Glauber dynamics of the Ising model with mixed couplings on the square lattice with diagonals

Every site of the square lattice with diagonals (each site has 4 axial bonds and 4 diagonal bonds) has a spin + or −. A configuration's weight has a factor 10/9 per axial bond with equal spins and 4/5 per diagonal bond with equal spins. At rate 1 each site is redrawn given the rest. Bound the generator's least nonzero decay rate Δ, for all large periodic systems whose sides are multiples of 6 cells.

All bounds and ranges are rounded outwards (lower limits down, upper ones up). The percentage width comes from the printed bounds.

Dobrushin's bound. A one-site difference between two coupled copies heals at rate 1. It spreads to a neighbour no faster than its influence, the total variation by which it changes that neighbour's law. So Δ ≥ 1 − Σ influence. Throughout, outside neighbours are treated as independent, even if shared or adjacent, which only adds cases. A site's law, as one neighbour (the partner) changes, with one row for each value of its odds:
other neighbours | odds +:− without the partner | P(+) if the partner is +, − | influence (decimals rounded up)
axial bond (largest only):
axial +++, diagonal +++− | 640:729 | 6400/12961, 64/145 | 0.05241
axial +++, diagonal ++−− | 1000:729 | 10000/16561, 100/181 | 0.0514
axial ++−, diagonal +++− | 32:45 | 64/145, 16/41 | 304/5945
axial ++−, diagonal ++−− | 10:9 | 100/181, 1/2 | 19/362
axial +−−, diagonal ++−− | 9:10 | 1/2, 81/181 | 19/362
axial +−−, diagonal +−−− | 45:32 | 25/41, 81/145 | 304/5945
axial −−−, diagonal ++−− | 729:1000 | 81/181, 6561/16561 | 0.0514
axial −−−, diagonal +−−− | 729:640 | 81/145, 6561/12961 | 0.05241
diagonal bond (largest only):
axial ++++, diagonal +++ | 5120:6561 | 4096/10657, 6400/12961 | 0.1095
axial ++++, diagonal ++− | 8000:6561 | 6400/12961, 10000/16561 | 0.1101
axial +++−, diagonal ++− | 80:81 | 64/145, 100/181 | 0.1112
axial ++−−, diagonal ++− | 4:5 | 16/41, 1/2 | 9/82
axial ++−−, diagonal +−− | 5:4 | 1/2, 25/41 | 9/82
axial +−−−, diagonal +−− | 81:80 | 81/181, 81/145 | 0.1112
axial −−−−, diagonal +−− | 6561:8000 | 6561/16561, 6561/12961 | 0.1101
axial −−−−, diagonal −−− | 6561:5120 | 6561/12961, 6561/10657 | 0.1095
With the largest influences rounded up, 1 − (4·19/362 + 4·0.1112) gives Δ ≥ 0.345.

Pairs. Minus the generator is a sum H of projectors hₓ = 1 − (conditional average over site x), which commute unless adjacent, so H² ≥ H + Σ{h,h′} over bonds. Also {h,h′} ≥ −c(h + h′), with c the two sites' maximal correlation given the rest. The largest distinct values:
bond | their odds without each other | joint weights | c²
axial | 10:9, 10:9 | [[100,81], [81,81]] | 1539²/(181·162·181·162) = 361/131044
diagonal | 80:81, 80:81 | [[6400,8100], [8100,6561]] | 0.012345
So the largest c on each bond equals the largest influence, and this gains nothing on Dobrushin.

Clusters. A semidefinite program shares the products in H² among the bonds and the connected sets of k sites, so that each set's Σb{h,h′} + Σah is ≥ 0 for every boundary. Then Δ ≥ 1 − Σa, summed over the sets that contain a site.
k | shapes | boundary cases | Δ ≥ (each a constant) | Δ ≥ (each a depends on the neighbours) | unknowns in the latter | seconds
2 | 2 | 420 | 0.345 | 0.366 | 80 | 0.2
3 | 4 | 15160 | 0.544 | 0.557 | 512 | 49
Without the positive products of non-neighbours, k = 3 gives 0.557.

Upper bound. Δ ≤ ⟨H²⟩/⟨H⟩ for any test function. Take Σεₓuₓ, with u = 1, −1 on +, − and ε having phases in multiples of π/3 whose differences have mean cosine 0 on axial bonds and −1 on diagonal bonds (averaging over the pattern's symmetric images gives every such bond that mean). With dₓ = hₓuₓ, the ratio is 1 + 2Σ_bonds Re(ε*ε′)⟨dd′⟩/Σ_sites |ε|²⟨d²⟩. Each average lies between its extremes over all boundary conditions of a surrounding patch:
patch | ⟨d²⟩ | ⟨dd′⟩ axial | ⟨dd′⟩ diagonal | Δ ≤
14 sites (0.08 s) | 0.928 to 0.95 | −0.0478 to −0.0458 | 0.097 to 0.102 | 0.592
20 sites (1 s) | 0.938 to 0.948 | −0.0474 to −0.0465 | 0.099 to 0.102 | 0.583
Per cell, the last is 1 + (−4·0.099)/(0.948). So 0.557 ≤ Δ ≤ 0.583, a width of 4.5% of the upper bound.